Casimir bounds for V₅ as a centred tetrahedron

All 5 sites are V⁴⁺ (s = 1/2). H = Σ J Sᵢ·Sⱼ over 10 bonds (model values, cm⁻¹):
J = 60 on 1–5, 2–5, 3–5, 4–5
J = 20 on 1–2, 1–3, 1–4, 2–3, 2–4, 3–4
Bound E₀, the lowest of its 32 energies, by splitting H into solvable pieces.

Bounds are rounded outwards (lower ones down, upper ones up). Gaps come from the printed bounds.

If H is a sum of pieces, E₀ is at least the sum of their lowest eigenvalues. S(A) sums the spins on the sites A, so S(A)² = Σ s(s+1) + 2Σ Sᵢ·Sⱼ. Two such spins of sizes a and b, coupled to c (written a ⊗ b → c), have S(A)·S(B) = [c(c+1) − a(a+1) − b(b+1)]/2. Images are under the 24 symmetries generated by (3 4), (1 2) and (2 3).

Minimizing each bond, E₀ ≥ −6×20×(1/2)×(1/2 + 1) − 4×60×(1/2)×(1/2 + 1) = −270. That would need S₁·S(2,3,4,5) = −4×0.75 = −3, below its minimum −1.5.

A star is a site with some of its neighbours. A linear program shares the couplings among stars:
  10 S₁·S(2,3,4,5) ≥ −10×(1/2)×(2 + 1) = −15; likewise S₂·S(1,3,4,5), S₃·S(1,2,4,5) and S₄·S(1,2,3,5)
  50 S₅·S(1,2,3,4) ≥ −50×(1/2)×(2 + 1) = −75
Pairs in several pieces get their full J: 2×10 = 20 on 1–2; 50 + 10 = 60 on 1–5 (and pairs equivalent by symmetry). So E₀ ≥ −4×15 − 75 = −135. No weights do better: ⟨Sᵢ·Sⱼ⟩ = −0.375 on 1–2, 1–3, 1–4, 1–5, 2–3, 2–4, 2–5, 3–4, 3–5, 4–5 obeys all such inequalities at this energy. But it makes S(1…5)² = 3.75 + 2×(−10×0.375) = −3.75, below its minimum 0.75.

Adding cliques:
  10 S(1,2,5)² ≥ 10×(1/2)×(3/2) = 7.5; likewise S(1,3,5)², S(1,4,5)², S(2,3,5)², S(2,4,5)² and S(3,4,5)²
Pairs in several pieces get their full J: 3×20 = 60 on 1–5 (and pairs equivalent by symmetry). Subtract the squares' s(s+1) terms, 180×0.75 = 135. So E₀ ≥ 6×7.5 − 135 = −90. Bicliques such as S(1,2)·S(3,4,5) gain nothing.

S(A)², S(B)² and S(A)·S(B) commute, so mixed pieces are solvable too, bonded or not:
  60 S₅·S(1,2,3,4) + 10 S(1,2,3,4)² is least at 1/2 ⊗ 1 → 1/2: 60×(−1) + 10×2 = −40
Subtract the squares' s(s+1) terms, 40×0.75 = 30. So E₀ ≥ −40 − 30 = −70.

Any state's mean energy bounds E₀ from above. A collinear state with 2, 3, 4 down frustrates 1–5, 2–3, 2–4, 3–4 and gives −3×15 − 3×5 + 3×5 + 15 = −30. In a coupled state Sᵢ acts as gᵢS(A) (projection theorem), with g = 1 at first. Joining A to B adds the energy K times the product S(A)·S(B), where K = Σ J gᵢgⱼ over the bonds between them:
  Align S(1,5) to 1: g = 1/2, inner bonds 60×0.25 = 15.
  Align S(2,3,4) to 3/2: g = 1/3, inner bonds 3×20×0.25 = 15.
  S(1,5) with S(2,3,4), 1 ⊗ 3/2 → 1/2: product (0.75 − 2 − 3.75)/2 = −2.5, K = 3×20×(1/3)×(1/2) + 3×60×(1/3)×(1/2) = 40, energy −100.
So E₀ ≤ 2×15 − 100 = −70, with S = 1/2.

method | certified E₀ | relative gap to −70.000
10 bonds | ≥ −270.000 | 286%
+ 55 stars | ≥ −135.000 | 93%
+ 16 cliques | ≥ −90.000 | 29%
+ 25 bicliques | ≥ −90.000 | 29%
1 piece as above | ≥ −70.000 | 0
SDP, ⟨O†O⟩ ≥ 0 for O linear in the spins (2 moments, <0.1 s) | ≥ −97.501 | 39%
SDP, O quadratic (4 moments, <0.1 s) | ≥ −70.0001 | <0.001%
collinear | ≤ −30.000 | 57%
coupled | ≤ −70.000 | 0

The bounds meet: E₀ = −70 cm⁻¹ exactly, and the coupled state minimizes every piece of the last split at once.